Sturmian bounds for He₂H₇¹⁰⁺ as a piece of the square lattice

Nuclei 1–9, of charges 1, 2, 1, 1, 1, 1, 2, 1, 1, are fixed in the xy plane at (0,0), (0,1), (1,0), (1,1), (1,2), (2,2), (2,3), (3,2) and (3,3), in units of 0.6. An electron in ℝ³, at distances r₁, …, r₉ from them, has H = −½Δ − 1/r₁ − 2/r₂ − 1/r₃ − 1/r₄ − 1/r₅ − 1/r₆ − 2/r₇ − 1/r₈ − 1/r₉ in atomic units. We enclose its ground energy E.

Bounds are rounded outwards (lower ones down, upper ones up), and the ratios Mv/v up for E's lower bound and down for its upper one. Gaps and percentages of −E come from the printed bounds.

The point group C₂v makes the sites within {1,9}, {2,7}, {3,8} and {4,6} equivalent. The table gives the distances Rᵢⱼ, the potential of the other charges Zⱼ, and ⟨H⟩ (rounded up) in each nucleus's own 1s orbital. Distances, overlaps and matrices are shown rounded, but used unrounded.
site | to 1,9 | to 2,7 | to 3,8 | to 4,6 | to 5 | Σ Zⱼ/Rᵢⱼ | 1s energy
1 | 2.55 | 0.6, 2.16 | 0.6, 2.16 | 0.849, 1.70 | 1.34 | 9.29 | −6.74
2 | 0.6, 2.16 | 1.70 | 0.849, 1.90 | 0.6, 1.34 | 0.849 | 8.60 | −9.70
3 | 0.6, 2.16 | 0.849, 1.90 | 1.70 | 0.6, 1.34 | 1.2 | 9.37 | −7.04
4 | 0.849, 1.70 | 0.6, 1.34 | 0.6, 1.34 | 0.849 | 0.6 | 11.8 | −7.92
5 | 1.34 (×2) | 0.849 (×2) | 1.2 (×2) | 0.6 (×2) | – | 11.2 | −7.93
Site 2 gives E ≤ −9.70, and merging all 11 units of charge gives E ≥ −60.5.

In the inner product of −½Δ + k²/2, k/rᵢ = Σₙ Pᵢₙ/n, where Pᵢₙ projects on the n² Sturmians of shell n about site i (hydrogen orbitals, all with exponent k). So H ≥ −k²/2 exactly when K = Σ ZᵢPᵢₙ/n is at most k (Birman–Schwinger). Past shell N, replacing 1/n by 1/(N+1) raises K and gives a lower bound on E, while replacing it by 0 gives an upper bound. As Σₙ Pᵢₙ = 1, either leaves a finite matrix.

For N = 1, K ≤ 5.5 + ½Σ ZᵢPᵢ₁, and that sum's nonzero eigenvalues are those of Mᵢⱼ = S(Rᵢⱼ)Zⱼ, with the overlap S(R) = (1+kR)e^(−kR). For a positive v, the top one lies between the least and greatest (Mv)ᵢ/vᵢ (Collatz–Wielandt). At k = 6.6, S(0.6) = 0.095, S(0.849) = 0.024, S(1.2) = 0.0032, S(1.34) = 0.0014 and the rest are under 0.0005. Here are M, with its columns summed over equivalent sites, and a v:
M | 1,9 | 2,7 | 3,8 | 4,6 | 5 | v | Mv/v
1 | 1.000 | 0.189 | 0.095 | 0.025 | 0.001 | 1 | 1.499
2 | 0.095 | 2.000 | 0.024 | 0.096 | 0.024 | 2 | 2.121
3 | 0.095 | 0.049 | 1.000 | 0.096 | 0.003 | 1 | 1.292
4 | 0.025 | 0.192 | 0.096 | 1.024 | 0.095 | 1 | 1.624
5 | 0.003 | 0.098 | 0.006 | 0.189 | 1 | 1 | 1.394
So K ≤ 5.5 + 2.121/2 ≤ 6.6, and E ≥ −21.78.
For the upper bound, K ≥ Σ ZᵢPᵢ₁. At k = 3.2, S(0.6) = 0.428, S(0.849) = 0.246, S(1.2) = 0.104, S(1.34) = 0.072, S(1.70) = 0.028, S(1.90) = 0.016, S(2.16) = 0.0078 and S(2.55) = 0.0027. Here are M, with its columns summed over equivalent sites, and a v:
M | 1,9 | 2,7 | 3,8 | 4,6 | 5 | v | Mv/v
1 | 1.003 | 0.872 | 0.436 | 0.274 | 0.072 | 14 | 3.204
2 | 0.436 | 2.056 | 0.262 | 0.500 | 0.246 | 21 | 3.208
3 | 0.436 | 0.524 | 1.028 | 0.500 | 0.104 | 13 | 3.266
4 | 0.274 | 1.001 | 0.500 | 1.246 | 0.428 | 20 | 3.220
5 | 0.145 | 0.984 | 0.208 | 0.856 | 1 | 19 | 3.237
So K reaches 3.204 ≥ 3.2, and E ≤ −5.12.

More shells, with k tuned, give these bounds in interval arithmetic. Only functions invariant under C₂v are needed, as the ground state is positive.
N | functions | tail 11/(N+1) | lower | upper | gap/(−E) | time
1 | 5 | 11/2 | −21.3 | −5.1 | 142% | 20 ms
2 | 19 | 11/3 | −14.0 | −7.7 | 55% | 20 ms
3 | 47 | 11/4 | −12.3 | −9.4 | 25% | 20 ms
4 | 93 | 11/5 | −11.8 | −10.5 | 11% | 30 ms
6 | 258 | 11/7 | −11.50 | −11.26 | 2.1% | 50 ms
8 | 550 | 11/9 | −11.459 | −11.391 | 0.60% | 0.2 s
12 | 1659 | 11/13 | −11.446 | −11.428 | 0.16% | 2.4 s
From N = 8 to 12 the gap falls like N^−3.3. The upper bound passes site 2's −9.70 by N = 4. An uncertified Ritz calculation in 441 Gaussians gives −11.439.

A cut only misprices the weight beyond it. Here, uncertified, are the N = 12 trial state's weights ⟨Pᵢₙ⟩ in percent, the Gaussians' ⟨1/rᵢ⟩ = −∂E/∂Zᵢ, and the same derivative of the N = 2 lower bound.
site | n=1 | 2 | 3 | 4 | 5 | n>5 | ⟨1/rᵢ⟩ | at N=2
1 | 4.6 | 15.7 | 22.5 | 18.6 | 14.7 | 23.9 | 0.923 | 1.72
2 | 18.5 | 23.6 | 21.3 | 16.0 | 10.8 | 9.8 | 1.34 | 2.57
3 | 5.9 | 19.7 | 27.9 | 20.3 | 12.9 | 13.3 | 1.03 | 1.61
4 | 27.8 | 33.4 | 20.4 | 11.4 | 4.1 | 2.9 | 1.64 | 1.92
5 | 26.8 | 38.6 | 24.9 | 6.9 | 1.6 | 1.2 | 1.68 | 1.76
So ⟨−½Δ⟩ ≈ −11.44 + 2×0.923 + 4×1.34 + 2×1.03 + 2×1.64 + 1.68 ≈ 2.8. Cutting only some sites from 8 shells to 2 drops the lower bound from −11.46 to −12.11 for {2,7} (5.7% of −E), −11.97 for {1,9} (4.5%), −11.86 for {3,8} (3.5%), −11.61 for {4,6} (1.3%) and −11.50 for {5} (0.35%).

Taking one nucleus away, with the others fixed, releases its repulsion less the rise in E:
removed | N | new E | repulsion lost | net energy released
1 | 8 | [−10.682, −10.631] | [9.292, 9.293] | [8.477, 8.547]
2 | 8 | [−9.701, −9.634] | [17.207, 17.208] | [15.395, 15.481]
3 | 8 | [−10.572, −10.507] | [9.374, 9.375] | [8.435, 8.519]
4 | 8 | [−10.149, −10.066] | [11.849, 11.850] | [10.46, 10.58]
5 | 10 | [−9.930, −9.894] | [11.204, 11.205] | [9.652, 9.707]
Losing nucleus 2 provably releases most among these.